Ground state of a quantum tree with five Dirichlet ends

The wires are AB, AC, BD, BE, EG, EH, AO, DO, GO, GO of length 1; DF, FI, HJ, HK, FO of length 3. On each, the Hamiltonian is −d²/dx². At an end marked O, ψ = 0. At the vertices A to K, ψ is continuous and its outgoing slopes add up to zero. Bound the lowest level λ₁.

Bounds are rounded outwards (lower ones down, upper ones up), and the tabulated energies are rounded up. Gaps come from the printed bounds.

The total length is 25, and cutting AC, EH, FI, HJ or HK would isolate a part from O, so rearrangement onto an interval with one free end gives λ₁ ≥ π²/2500 ≥ 0.00394.

The torsion function w solves −w″ = 1. Its vertex values, named after the vertices, obey Σ(own − neighbour's)/ℓ = Σℓ/2, summed over a vertex's wires, of lengths ℓ:

6A − 2B − 2C = 3
−2A + 6B − 2D − 2E = 3
−2A + 2C = 1
−6B + 14D − 2F = 15
−2B + 6E − 2G − 2H = 3
−2D + 6F − 2I = 27
−2E + 6G = 3
−6E + 10H − 2J − 2K = 21
−2F + 2I = 9
−2H + 2J = 9
−2H + 2K = 9

So (A, B, C, D, E, F, G, H, I, J, K) = (1692, 2636, 1879, 2166, 3489, 4449, 1350, 5920, 6132, 7603, 7603)/374.

wire | ℓ | w, with x from the first end | maximum | ∫w | ∫w²
AB | 1 | 846/187 + 1131x/374 − x²/2 | 7.048 at B | 5.869 | 34.983
AC | 1 | 846/187 + x − x²/2 | 5.024 at C | 4.857 | 23.617
BD | 1 | 1318/187 − 283x/374 − x²/2 | 7.048 at B | 6.503 | 42.424
BE | 1 | 1318/187 + 520x/187 − x²/2 | 9.329 at E | 8.272 | 68.858
DF | 3 | 1083/187 + 661x/187 − x²/2 | 11.90 at F | 28.781 | 285.764
EG | 1 | 3489/374 − 976x/187 − x²/2 | 9.329 at E | 6.553 | 45.664
EH | 1 | 3489/374 + 7x − x²/2 | 15.83 at H | 12.662 | 163.854
FI | 3 | 4449/374 + 3x − x²/2 | 16.40 at I | 44.687 | 671.048
HJ | 3 | 2960/187 + 3x − x²/2 | 20.329 at J | 56.487 | 1068.980
HK | 3 | 2960/187 + 3x − x²/2 | 20.329 at K | 56.487 | 1068.980
AO | 1 | 846/187 − 1505x/374 − x²/2 | 4.524 at A | 2.345 | 7.208
DO | 1 | 1083/187 − 1979x/374 − x²/2 | 5.791 at D | 2.979 | 11.671
FO | 3 | 4449/374 − 461x/187 − x²/2 | 11.90 at F | 20.094 | 170.299
GO | 1 | 675/187 − 1163x/374 − x²/2 | 3.610 at G | 1.888 | 4.652
GO | 1 | 675/187 − 1163x/374 − x²/2 | 3.610 at G | 1.888 | 4.652

For a positive function, the least value of −w″/w is a lower bound (Barta), so λ₁ ≥ 1/max w ≥ 0.04919. As a trial state, w gives λ₁ ≤ ∫w/∫w² ≈ 260.35/3672.7, at most 0.07089.

Grounding one more vertex (ψ = 0 there) gives a lowest level of at most λ₂. The new torsion function peaks at 265/14 for A, 161/10 for B, 19.70 for C, 37/2 for D, 15.34 for E, 19.64 for F, 287/16 for G, 15.57 for H, 19.99 for I, 15.99 for J and 15.99 for K. With E grounded it has A = 237/106, B = 131/53, C = 145/53, D = 195/53, F = 1149/106, G = 1/2, H = 13/2, I = 813/53, J = 11, K = 11 and peaks at I, so Barta gives λ₂ ≥ 0.0651.

The energy of w is 260.35/3672.7 ≈ 0.07089, and its variance is 25/3672.7 − 0.07089² ≈ 0.00178. Temple's inequality needs λ₂ above that energy, so 0.0651 is of no use with w. Each further step solves −v″ = w and replaces w by v. The table gives its energy and variance, and Temple's bound both with λ₂ ≥ 0.0651 and with λ₂ ≥ 0.0918, which an exact count of levels proves.

step | upper | variance | lower, with 0.0651 | with 0.0918 | smaller gap/upper | time so far
1 | 0.07089 | 0.00178 | no bound | no bound | – | <1 ms
2 | 0.06603 | 8.66×10⁻⁵ | no bound | 0.06266 | 5.1% | 3 ms
3 | 0.06472 | 3.44×10⁻⁵ | no bound | 0.06344 | 2.0% | 5 ms
4 | 0.0640761 | 1.693×10⁻⁵ | 0.04754 | 0.06346 | 0.96% | 7 ms

With the bound on λ₂ at 1.43 times the last energy, this converges slowly. On a wire of length ℓ, a solution of energy k² is fixed by its end values, which allows an exact count. The number of levels below k² is Σ⌊kℓ/π⌋ plus the number of negative Gaussian pivots of the vertex matrix with diagonal Σ cot kℓ and off-diagonals −1/sin kℓ.

Here every kℓ is below π, so only the pivots count.

k | pivots, A to K | count
0.2519 | 11.7, 10.3, 2.32, 7.14, 9.56, 2.87, 9.97, 4.03, 0.319, 0.531, 0.00033 | 0
0.252 | 11.7, 10.3, 2.32, 7.14, 9.56, 2.87, 9.96, 4.03, 0.318, 0.530, −0.00081 | 1

The count alone gives 0.063453 ≤ λ₁ ≤ 0.063504. The iteration's best lower bound is sharper, so in all 0.06346 ≤ λ₁ ≤ 0.063504.